Slowest relaxation of a stirred mixture of 4 species

N particles react by
2A ⇌ A + C, k = 1 forward, 2 back
A + B ⇌ B + C, k = 2 forward, 4 back
A + C ⇌ 2C, k = 2 forward, 4 back
B + C ⇌ 2D, k = 2 forward, 6 back
at rates k·nn′/N, or k·n(n − 1)/N for like reactants. Bound the master equation's least nonzero decay rate Δ, over all compositions, as N → ∞.

All bounds are rounded outwards (lower ones down, upper ones up). The percentage width comes from the printed bounds.

Write dp/dt = −Hp/N. Detailed balance holds at A:B:C:D = 2:3:1:1, so H is similar to a sum of positive terms hᵢⱼ, one for each pair of particles. It conserves 2n(B) + n(D). Two particles: H = [[2,−2,0], [−2,4,−8], [0,−2,8]] on AA,AC,CC; H = [[2,−4,0], [−2,6,−12], [0,−2,12]] on AB,BC,DD; and H = 0 on any other pair. So a pair term has norm at most 14.899.

Upper bounds. The fractions obey a′ = −a² − 2ab + 4bc + 4c², b′ = −2bc + 6d², c′ = a² + 2ab − 6bc − 4c² + 6d², d′ = 4bc − 12d². Near an equilibrium, linear observables are eigenfunctions up to an error of order 1/√N, so each nonzero eigenvalue x of the linearized dynamics is at least Δ. Among the species present, its matrix is minus the Jacobian. For absent species it is instead minus the rate matrix of one such particle in that background, which counts as lost when a reaction leaves two of them. A search for equilibria with low x gave these examples. By composition A:B:C:D,
0:1:0:0 has [[2,0,−4,0], [0,0,0,0], [−2,0,6,0], [0,0,0,0]], x²(x² − 8x + 4) = 0, so Δ ≤ 4 − 2√3 ≤ 0.535899.
2:0:1:0 has [[4,0,−8,0], [0,2,0,0], [−4,0,8,0], [0,0,0,0]]/3, x²(3x − 2)(x − 4) = 0, so Δ ≤ 2/3.
2:108:1:6 has [[220,0,−440,0], [0,2,216,−72], [−220,2,656,−72], [0,−4,−432,144]]/117, x²(4563x² − 39858x + 47960) = 0, so Δ ≤ 1.441.
2:3:1:1 has [[10,0,−20,0], [0,2,6,−12], [−10,2,26,−12], [0,−4,−12,24]]/7, x²(7x − 20)(x − 6) = 0, so Δ ≤ 20/7.
2:12:1:2 has [[28,0,−56,0], [0,2,24,−24], [−28,2,80,−24], [0,−4,−48,48]]/17, x²(17x − 42)(17x − 116) = 0, so Δ ≤ 42/17.

Lower bounds. H² sums products of pair terms that coincide (≥ 0), share one particle (T) or are disjoint (R ≥ 0). If T + tR ≥ κH for n particles and some fixed t, averaging over the n-subsets of N particles gives T + tR(n − 3)/(N − 3) ≥ κH(N − 2)/(n − 2). For large N the left side is at most H², so Δ ≥ κ/(n − 2). For n = 3, κ is the least generalized eigenvalue away from the zero mode. On the classes of connected states on which H acts:
AAA,AAC,ACC,CCC: H = [[6,−4,0,0], [−6,10,−12,0], [0,−6,16,−24], [0,0,−4,24]], T = [[36,−40,32,0], [−60,116,−192,240], [24,−96,272,−672], [0,20,−112,432]], κ³ − 34κ² + 304κ − 688 = 0, κ = 3.477
AAB,ABC,ADD,BCC,CDD: H = [[6,−6,0,0,0], [−6,12,−12,−16,0], [0,−2,12,0,0], [0,−4,0,20,−12], [0,0,0,−4,12]], T = [[40,−64,24,80,0], [−64,152,−72,−352,144], [4,−12,0,32,0], [20,−88,48,296,−168], [0,12,0,−56,24]], 3κ⁴ − 62κ³ + 166κ² + 524κ − 112 = 0, κ = −1.949
AAD,ACD,CCD: H = [[2,−2,0], [−2,4,−8], [0,−2,8]], T = [[0,0,0], [0,0,0], [0,0,0]], κ² = 0, κ = 0
ABB,BBC,BDD: H = [[4,−8,0], [−4,12,−12], [0,−4,12]], T = [[24,−64,48], [−32,88,−72], [8,−24,24]], κ² − 8κ + 4 = 0, κ = 4 − 2√3
ABD,BCD,DDD: H = [[2,−4,0], [−2,6,−36], [0,−2,36]], T = [[0,0,0], [0,48,−864], [0,−48,864]], κ(κ − 24) = 0, κ = 0
That proves nothing.
For n = 4, t = 1, κ is the least generalized eigenvalue away from the zero mode. On the worst classes of connected states on which H acts:
AAAB,AABC,AADD,ABCC,ACDD,BCCC,CCDD: H = [[12,−8,0,0,0,0,0], [−12,20,−12,−20,0,0,0], [0,−2,14,0,−2,0,0], [0,−10,0,30,−12,−36,0], [0,0,−2,−4,16,0,−8], [0,0,0,−6,0,42,−12], [0,0,0,0,−2,−6,20]], T + R = [[180,−200,48,144,0,0,0], [−300,548,−192,−816,216,672,0], [12,−32,48,48,−48,0,0], [108,−408,144,1064,−336,−2208,480], [0,36,−48,−112,120,192,−192], [0,56,0,−368,96,1608,−528], [0,0,0,40,−48,−264,240]], κ = 0.5975
AAAD,AACD,ACCD,CCCD: H = [[6,−4,0,0], [−6,10,−12,0], [0,−6,16,−24], [0,0,−4,24]], T + R = [[36,−40,32,0], [−60,116,−192,240], [24,−96,272,−672], [0,20,−112,432]], κ³ − 34κ² + 304κ − 688 = 0, κ = 3.477
AABB,ABBC,ABDD,BBCC,BCDD,DDDD: H = [[10,−10,0,0,0,0], [−10,20,−12,−24,0,0], [0,−4,14,0,−4,0], [0,−6,0,32,−12,0], [0,0,−2,−8,18,−72], [0,0,0,0,−2,72]], T + R = [[144,−224,72,224,0,0], [−224,496,−192,−1024,288,0], [24,−64,72,128,−96,0], [56,−256,96,912,−384,864], [0,48,−48,−256,336,−5184], [0,0,0,16,−144,4320]], κ = 1.343
AABD,ABCD,ADDD,BCCD,CDDD: H = [[6,−6,0,0,0], [−6,12,−36,−16,0], [0,−2,36,0,0], [0,−4,0,20,−36], [0,0,0,−4,36]], T + R = [[40,−64,72,80,0], [−64,200,−1080,−352,432], [4,−60,864,32,0], [20,−88,144,392,−1368], [0,12,0,−152,936]], 3κ⁴ − 206κ³ + 4726κ² − 40276κ + 98096 = 0, κ = 4.017
ABBB,BBBC,BBDD: H = [[6,−12,0], [−6,18,−12], [0,−6,12]], T + R = [[72,−192,96], [−96,264,−144], [24,−72,48]], κ² − 16κ + 16 = 0, κ = 8 − 4√3
ABBD,BBCD,BDDD: H = [[4,−8,0], [−4,12,−36], [0,−4,36]], T + R = [[24,−64,144], [−32,184,−1080], [8,−120,936]], κ² − 32κ + 148 = 0, κ = 16 − 6√3
So Δ ≥ 0.298.

Lower bounds on Δ as n grows. Knabe's version uses only the n-particle gap ε and the pair term's norm, and the other columns are κ/(n − 2):
n | largest matrix | gap ε of H ≥ | Knabe (ε − 14.899)/(n − 2) | t = 0 | t = 1 | t = 100 | seconds
3 | 5 | 3.394 | none | fails (≈ −1.9) | fails (≈ −1.9) | fails (≈ −1.9) | 0.02
4 | 7 | 7.18 | none | fails (≈ −0.52) | 0.298 | 0.307 | 0.05
5 | 9 | 10.51 | none | 0.217 | 0.363 | 0.379 | 0.07
7 | 15 | 12 | none | 0.393 | 0.444 | 0.469 | 0.1
10 | 26 | 13.85 | none | 0.469 | 0.509 | 0.535898 | 0.2
15 | 51 | 16.7 | 0.138 | 0.523 | 0.535898 | 0.535898 | 0.4
25 | 126 | 22.17 | 0.316 | 0.535898 | 0.535898 | 0.535898 | 1

So 0.535898 ≤ Δ ≤ 0.535899, a width of under 0.001% of the upper bound. A worst state (uncertified) at n = 25, t = 100 has mean composition 2:95:<1:3%, against 0:100:0:0% for the best equilibrium above.